Partition function of an Ising ferromagnet on a prism over a 6-gon

Spins σ = ±1 on sites a to l have H = −ΣJσσ′ over 18 bonds.
J = 1: ab, af, ag, bc, bh, cd, ci, de, dj, ef, ek, fl, gh, gl, hi, ij, jk, kl
Bound ln Z at kT = 2.

Bounds are rounded outwards (lower ones down, upper ones up), and the gaps between them come from the printed numbers.

As a trial state, keep only the tree ag, bh, ci, dj, ef, fl, gh, gl, hi, ij, kl. Correlations multiply along it, with t = tanh(1/2) = 0.4621, so the other bonds' J⟨σσ⟩ are: ab via gh, t³; af via gl, t³; bc via hi, t³; cd via ij, t³; de via jihglf, t⁷; ek via fl, t³; jk via ihgl, t⁵. Gibbs–Bogoliubov adds (5t³ + t⁵ + t⁷)/T to 12 ln 2 + 11 ln cosh(1/2), so ln Z ≥ 9.898. Retuning the tree's correlations gives 10.236, with fl moving most, to 0.86.

If a random tree contains each bond with probability ρ, then H is the mean of tree models with couplings J/ρ, and convexity bounds ln Z from above. With the two trees
af, bc, bh, ci, de, ef, fl, gh, gl, ij, jk
ab, af, ag, bc, bh, cd, dj, ek, hi, jk, kl
equally likely, ln Z ≤ 12 ln 2 + 7 ln cosh(1) + 4 ln cosh(1/2) ≤ 11.835. Over all 8,100 spanning trees, ρ is the effective resistance: 26/45 on ag, bh, ci, dj, ek, fl; 113/180 on ab, af, bc, cd, de, ef, gh, gl, hi, ij, jk, kl. That gives 11.653.

Any n sites can hold Σρ ≤ n − 1, and within that limit the best ρ evens out |J|/ρ. The densest part is the whole graph, with Σ|J| = 18 for eleven tree bonds. So ln Z ≤ 12 ln 2 + 11 ln cosh(9/11) ≤ 11.650, whatever the signs.

Splitting Z by the relative signs of some spins merges them into one, which feels the sum of their fields. Each line bounds one branch's ln Z with its own best ρ, after any constant ΣJσσ′/T among the merged spins.
a = h: field 2b + f + 2g + i; 11 ln 2 + 2 ln cosh(1) + 8 ln cosh(7/8) ≤ 11.229
a = −h: field f − i; 11 ln 2 + 8 ln cosh(3/4) + 2 ln cosh(1/2) ≤ 9.931
a = h = c: field 3b + d + f + 2g + 2i; 10 ln 2 + ln cosh(3/2) + 2 ln cosh(1) + 6 ln cosh(11/12) ≤ 10.886
a = h = −c: field b − d + f + 2g; 10 ln 2 + ln cosh(1) + 6 ln cosh(5/6) + 2 ln cosh(1/2) ≤ 9.485
a = −h = c: field b + d + f; 10 ln 2 + 6 ln cosh(3/4) + 3 ln cosh(1/2) ≤ 8.842
a = −h = −c: field −b − d + f − 2i; 10 ln 2 + ln cosh(1) + 6 ln cosh(5/6) + 2 ln cosh(1/2) ≤ 9.485
a = h = c = e: field 3b + 2d + 2f + 2g + 2i + k; 9 ln 2 + ln cosh(3/2) + 7 ln cosh(15/14) ≤ 10.5183
a = h = c = −e: field 3b + 2g + 2i − k; 9 ln 2 + ln cosh(3/2) + 2 ln cosh(1) + 3 ln cosh(5/6) + 2 ln cosh(1/2) ≤ 9.1412
a = h = −c = e: field b + 2f + 2g + k; 9 ln 2 + 4 ln cosh(1) + 4 ln cosh(1/2) ≤ 8.4540
a = h = −c = −e: field b − 2d + 2g − k; 9 ln 2 + 2 ln cosh(1) + 3 ln cosh(5/6) + 3 ln cosh(1/2) ≤ 8.4059
a = −h = c = e: field b + 2d + 2f + k; 9 ln 2 + 2 ln cosh(1) + 3 ln cosh(5/6) + 3 ln cosh(1/2) ≤ 8.4059
a = −h = c = −e: field b − k; 9 ln 2 + 8 ln cosh(1/2) ≤ 7.1993
a = −h = −c = e: field −b + 2f − 2i + k; 9 ln 2 + 2 ln cosh(1) + 3 ln cosh(5/6) + 3 ln cosh(1/2) ≤ 8.4059
a = −h = −c = −e: field −b − 2d − 2i − k; 9 ln 2 + 4 ln cosh(1) + 4 ln cosh(1/2) ≤ 8.4540
The table sums Z over these branches and those of further splits, giving each its own retuned tree for the lower bound. The spins are picked greedily for the upper bound, in an untimed search. Gaps are relative to ln Z − 12 ln 2, which by enumeration is 2.546.
spins merged | ln Z ≥ | ln Z ≤ | gap | time
ah | 10.519 | 11.471 | 37% | 0.1 s
ahc | 10.634 | 11.370 | 29% | 0.2 s
ahce | 10.763 | 11.163 | 16% | 0.2 s
ahcej | 10.829 | 10.987 | 6.2% | 0.2 s
ahcejl | 10.863 | 10.864 | 0.039% | 0.09 s

Of six rings of 4 bonds, none is frustrated. Enumeration gives the levels −18 (×2), −12 (×24), −10 (×54), −8 (×120), … and ln Z = 10.864. Bethe's choice ρ = 1 gives 10.480, which the bounds already show to be too low. At other temperatures, without branching, ln Z is bounded as follows.
T | tree ≥ | exact | reweighted ≤
8 | 8.40 | 8.46 | 8.55
4 | 8.67 | 8.90 | 9.22
1 | 18.70 | 18.73 | 19.11
1/2 | 36.69 | 36.69 | 36.71